Bounds from concavity in the t–J–V model on the three-leg ladder at n = 1/3

Spin-½ electrons move on an infinite one-dimensional lattice with sites A, B and C in each cell, and the operators c are projected so that no site is doubly occupied. Each cell's bonds, with the far end's cell offset in brackets, are of three types:
  α (legs): A–A(1), C–C(1), with t = 1, V = 0.5, J = 0.3
  β (legs): B–B(1), with t = 1, V = 0.5, J = 0.3
  γ (rungs): A–B, B–C, with t = 0.5, V = 0.25, J = 0.07
Coordination numbers are 3 for A and C, and 4 for B.

  H = Σ_bonds [−t T_ij + V n_i n_j + J(S_i·S_j − (1/4) n_i n_j)],

with T_ij = Σ_σ (c†_iσ c_jσ + h.c.), n_i = n_i↑ + n_i↓ and S_i the spin at i. There are n = 1/3 electrons per site, or 1 per cell, and e is the ground-state energy per site. Let x = 0.5 be the hopping on the γ bonds. What do energy bounds at other values of x prove about w = ⟨∂H/∂x⟩ per site, in any ground state at x = 0.5?

Bounds on e and w are rounded outwards (lower ones down, upper ones up). Gaps come from the printed numbers.

Here w = −(2/3)⟨T_ij on γ bonds⟩, averaged over equivalent terms. The ground state at x = 0.5 is a trial state at any other x, so e(x) ≤ e(0.5) + (x − 0.5)w. A lower bound at a larger x therefore limits w from below, and one at a smaller x from above.

Lower bounds come from Anderson's argument. In a symmetry-averaged state equivalent terms have equal means, so one cell of H − μ Σ n_i has the same mean as any cluster operator h with the same total coefficient for each type of term. That mean is at least the lowest level of h over all particle numbers. The equivalent sites are A ~ C. The coefficients are optimized on the sites A0 B0 A1 B1 A2, and then on A0 B0 A1 B1 A2 B2 A3 B3 A4 B4, there with T_ij and S_i·S_j allowed on further pairs, in 6 s a point. Sites are named by position, so B1 is site B of cell 1. Upper bounds are from matrix-product states of bond dimension up to 56. The gap between the two is given relative to the energy that the upper bound gains over uncorrelated sites, filled at random.

At x = 0.5, with sites numbered from 1 as listed, the coefficients on five sites, at μ = −1.55, round to
  h = −0.81 T_13 − 1.19 T_35 − T_24 − 0.09 T_12 − 0.91 T_34 − 0.04 S_1·S_3 + 0.64 S_3·S_5 + 0.3 S_2·S_4 − 0.14 S_1·S_2 + 0.28 S_3·S_4 + 0.88 n_1 n_3 − 0.03 n_3 n_5 + 0.425 n_2 n_4 + 0.51 n_1 n_2 − 0.045 n_3 n_4 + 0.26 n_1 + 1.95 n_3 + 0.89 n_5 + 0.54 n_2 + 1.01 n_4.
With 0, 1, 2, … electrons the lowest levels are about 0.00, −0.696, −0.695, 0.17, 2.24, 5.66. The proved minimum gives e ≥ [−0.6956 − 1.55]/3 ≥ −0.749.

At x = 1, the coefficients on five sites, at μ = −1.66, round to
  h = −1.02 T_13 − 0.98 T_35 − T_24 − 0.13 T_12 − 1.87 T_34 + 0.08 S_1·S_3 + 0.52 S_3·S_5 + 0.3 S_2·S_4 − 0.48 S_1·S_2 + 0.62 S_3·S_4 + 0.72 n_1 n_3 + 0.13 n_3 n_5 + 0.425 n_2 n_4 + 0.965 n_1 n_2 − 0.5 n_3 n_4 + 0.18 n_1 + 2.49 n_3 + 0.65 n_5 + 0.22 n_2 + 1.44 n_4.
The levels are about 0.00, −1.081, −1.077, −0.19, 1.77, 5.92. The proved minimum gives e ≥ [−1.0813 − 1.66]/3 ≥ −0.914. A separate certificate, not shown, has less rounded coefficients, and its own minimum over all particle numbers gives −0.913.

The table's other lower bounds, including all those on 10 sites, come from separate certificates that are not shown. Unless stated otherwise, what follows uses the better lower bound in each row.
x | lower bound, 5 sites | lower bound, 10 sites | upper bound | uncorrelated sites | gap
0 | −0.654 | −0.557 | – | – | –
0.125 | −0.667 | −0.565 | – | – | –
0.25 | −0.688 | −0.583 | −0.528 | 0.064 | 9.3%
0.375 | −0.716 | −0.612 | – | – | –
0.5 | −0.749 | −0.647 | −0.578 | 0.064 | 11%
0.75 | −0.826 | −0.729 | – | – | –
1 | −0.913 | −0.820 | −0.711 | 0.064 | 14%
1.5 | −1.106 | −1.018 | – | – | –
2 | −1.311 | −1.229 | – | – | –

The chords from x = 0.5 are:
  to 0: w ≤ (−0.578 + 0.557)/0.5 ≤ −0.042
  to 0.125: w ≤ (−0.578 + 0.565)/0.375 ≤ −0.034
  to 0.25: w ≤ (−0.578 + 0.583)/0.25 ≤ 0.020
  to 0.375: w ≤ (−0.578 + 0.612)/0.125 ≤ 0.272
  to 0.75: w ≥ (−0.729 + 0.578)/0.25 ≥ −0.604
  to 1: w ≥ (−0.820 + 0.578)/0.5 ≥ −0.484
  to 1.5: w ≥ (−1.018 + 0.578) ≥ −0.440
  to 2: w ≥ (−1.229 + 0.578)/1.5 ≥ −0.434
So −0.434 ≤ w ≤ −0.042, from x = 2 and 0. The trial state has −0.228 (uncertified). With five sites the range is −0.489 to 0.152. The short chord to 0.75 is not the best, and over so small a step the gap 0.069 amounts to 0.28 in w.

At x = 0.25 the best chords go to 1 and 0: w ≥ (−0.820 + 0.528)/0.75 ≥ −0.390 and w ≤ (−0.528 + 0.557)/0.25 ≤ 0.116, against −0.166 in the trial state.
At x = 1 the best chords go to 2 and 0.25: w ≥ (−1.229 + 0.711) ≥ −0.518 and w ≤ (−0.711 + 0.583)/0.75 ≤ −0.170, against −0.299 in the trial state.
These two ranges overlap, so they do not prove that w changes at all. Concavity also fills in the table: e(0.625) is at least the average of −0.647 and −0.729, so at least −0.688, and at most −0.578 + 0.125 × (−0.042) ≤ −0.583.